Casimir bounds for spins 1 and 2 on a polyhedron of 13 triangles, 3 pentagons and 1 hexagon

Sites 1, 2, 3, 5, 6, 7, 8, 10, 11, 12, 13, 15 have spin s = 1; sites 4, 9, 14 have spin s = 2. H = Σ J Sᵢ·Sⱼ over 30 bonds:
J = 1 on the path 1–2–…–15, 1–3, 1–9, 2–14, 4–6, 4–7, 4–15, 5–13, 5–15, 6–8, 7–9, 8–10, 9–11, 10–12, 11–14, 12–14, 13–15
Bound E₀, the lowest of its 6.6×10⁷ energies, by splitting H into solvable pieces.

Bounds are rounded outwards (lower ones down, upper ones up). Gaps, the slack and its shares come from the printed numbers.

If H is a sum of pieces, E₀ is at least the sum of their lowest eigenvalues. S(A) sums the spins on the sites A, so S(A)² = Σ s(s+1) + 2Σ Sᵢ·Sⱼ. Two such spins of sizes a and b, coupled to c (written a ⊗ b → c), have S(A)·S(B) = [c(c+1) − a(a+1) − b(b+1)]/2. Images are under the 6 symmetries generated by (1 2)(5 6)(7 15)(8 13)(9 14)(10 12) and (1 2 3)(4 9 14)(5 8 12)(6 10 13)(7 11 15).

Minimizing each bond, E₀ ≥ −15×1×(1 + 1) − 15×1×(2 + 1) = −75. That would need S₄·S(3,5,6,7,15) = −5×3 = −15, below its minimum −12.

A star is a site with some of its neighbours. A linear program shares the couplings among stars:
  0.5 S₄·S(3,5,6,7,15) ≥ −0.5×2×(5 + 1) = −6; likewise S₉·S(1,7,8,10,11) and S₁₄·S(2,11,12,13,15)
  0.5 S₅·S(4,6,13,15) ≥ −0.5×1×(5 + 1) = −3 [6 images]
  0.5 S₇·S(4,6,8,9) ≥ −0.5×1×(6 + 1) = −3.5; likewise S₁₁·S(9,10,12,14) and S₁₅·S(4,5,13,14)
  0.5 S₁·S(2,3,9) ≥ −0.5×1×(4 + 1) = −2.5; likewise S₂·S(1,3,14) and S₃·S(1,2,4)
Pairs in several pieces get their full J: 2×0.5 = 1 on 1–2, 1–9, 4–5, 4–7, 5–6, 5–13, 5–15 (and pairs equivalent by symmetry). So E₀ ≥ −3×6 − 6×3 − 3×3.5 − 3×2.5 = −54. No weights do better: ⟨Sᵢ·Sⱼ⟩ = −1.5 on 1–2, 5–6; −2 on 1–9; −2.5 on 4–5, 4–7; −1 on 5–13, 5–15 (and images) obeys all such inequalities at this energy. But it makes S(1,2,3)² = 6 + 2×(−3×1.5) = −3, below its minimum 0.

Adding triangles:
  S₄·S(3,7,15) ≥ −2×(3 + 1) = −8; likewise S₉·S(1,7,11) and S₁₄·S(2,11,15)
  0.5 S(1,2,3)² ≥ 0
  0.5 S(4,5,6)² ≥ 0; likewise S(8,9,10)² and S(12,13,14)²
  0.5 S(5,13,15)² ≥ 0; likewise S(6,7,8)² and S(10,11,12)²
Subtract the squares' s(s+1) terms, 1.5×6 + 9×2 = 27. So E₀ ≥ −3×8 − 27 = −51. Bicliques such as S(4,5)·S(6,15) gain nothing.

Any state's mean energy bounds E₀ from above. A collinear state with 2, 4, 6, 9, 12, 13 down frustrates 1–3, 4–6, 5–15, 7–8, 8–10, 10–11, 11–14, 12–13, 14–15 and gives −12×2 − 9×1 + 6×1 + 3×2 = −21. In a coupled state Sᵢ acts as gᵢS(A) (projection theorem), with g = 1 at first. Joining A to B adds the energy K times the product S(A)·S(B), where K = Σ J gᵢgⱼ over the bonds between them:
  Align S(1,7) to 2: g = 1/2.
  Align S(2,12) to 2: g = 1/2.
  Align S(3,6) to 2: g = 1/2.
  Align S(5,15) to 2: g = 1/2, inner bonds 1×1 = 1.
  Align S(8,11) to 2: g = 1/2.
  Align S(10,14) to 3: g = 1/3 for s = 1 and 2/3 for s = 2.
  S(5,15) with S₁₃, 2 ⊗ 1 → 1: product (2 − 6 − 2)/2 = −3, K = 2×1×(1/2) = 1, energy −3; g scales by (6 − 3)/2 = 3/2 and −1/2.
  S(2,12) with S(10,14), 2 ⊗ 3 → 1: product (2 − 6 − 12)/2 = −8, K = 2×1×(1/2)×(2/3) + 1×(1/3)×(1/2) = 5/6, energy −20/3; g scales by (6 − 8)/2 = −1 and 2.
  S₄ with S(5,13,15), 2 ⊗ 1 → 1: product (2 − 6 − 2)/2 = −3, K = 2×1×(3/4) = 1.5, energy −4.5; g scales by (6 − 3)/2 = 3/2 and −1/2.
  S(3,6) with S(4,5,13,15), 2 ⊗ 1 → 1: product (2 − 6 − 2)/2 = −3, K = 2×1×(1/2)×(3/2) + 1×(−3/8)×(1/2) = 1.3125, energy −3.9375; g scales by (6 − 3)/2 = 3/2 and −1/2.
  S(3,4,5,6,13,15) with S₉, 1 ⊗ 2 → 3: product (12 − 2 − 6)/2 = 2, K = 0, energy 0; g scales by (2 + 2)/12 = 1/3 and 2/3.
  S(2,10,12,14) with S(8,11), 1 ⊗ 2 → 1: product (2 − 2 − 6)/2 = −3, K = 2×1×(1/2)×(2/3) + 1×(−1/2)×(1/2) + 1×(1/2)×(4/3) = 13/12, energy −3.25; g scales by (2 − 3)/2 = −1/2 and 3/2.
  S(2,8,10,11,12,14) with S(3,4,5,6,9,13,15), 1 ⊗ 3 → 2: product (6 − 2 − 12)/2 = −4, K = 1×(1/4)×(1/4) + 1×(1/4)×(3/4) + 2×1×(2/3)×(3/4) + 1×(−1/3)×(2/3) + 1×(−1/24)×(1/4) + 1×(−2/3)×(−1/24) + 1×(−2/3)×(1/16) = 289/288, energy −289/72; g scales by (2 − 4)/6 = −1/3 and 4/3.
  S(1,7) with S(2…6,8…15), 2 ⊗ 2 → 0: product (0 − 6 − 6)/2 = −6, K = 1×(−1/12)×(1/2) + 2×1×(1/3)×(1/2) + 2×1×(1/2)×(8/9) + 1×(−1/3)×(1/2) + 1×(−1/4)×(1/2) = 8/9, energy −16/3.
So E₀ ≤ 1 − 3 − 20/3 − 4.5 − 3.9375 − 3.25 − 289/72 − 16/3 = −4277/144, with S = 0.

method | certified E₀ | relative gap to −33.717
30 bonds | ≥ −75.000 | 122%
+ 189 stars | ≥ −54.000 | 60%
+ 13 triangles | ≥ −51.000 | 51%
+ 12 bicliques | ≥ −51.000 | 51%
+ mixtures of S(A)², S(B)², S(A)·S(B) on pairs, ≤ 6 connected sites, stars or bicliques (0.3 s) | ≥ −38.150 | 13%
SDP, ⟨O†O⟩ ≥ 0 for O linear in the spins (22 moments, <0.1 s) | ≥ −46.891 | 39%
SDP, O quadratic (996 moments, 2 s) | ≥ −35.219 | 4.5%
collinear | ≤ −21.000 | 38%
coupled | ≤ −29.701 | 12%
matrix-product state (80 multiplets kept, S = 0, 4 s) | ≤ −33.717 | 0

Uncertified ⟨Sᵢ·Sⱼ⟩, averaged over images, in the matrix-product state (coupled state in brackets): −0.59 (−0.33) on 1–2, −2.49 (−2.53) on 1–9, −1.65 (−1.40) on 4–5, −1.51 (−1.29) on 4–7, −0.05 (−0.13) on 5–6, −1.28 (−1.19) on 5–13, −0.26 (−0.17) on 5–15. The last split's slack, −33.717 + 51 = 17.283, divides among its pieces by how far their means in that state (from unrounded correlations) exceed their minima:
piece | mean | minimum | share with images
S₄·S(3,7,15) | −5.5 | −8 | 43%
0.5 S(4,5,6)² | 1.65 | 0 | 29%
0.5 S(5,13,15)² | 1.2 | 0 | 21%
0.5 S(1,2,3)² | 1.24 | 0 | 7%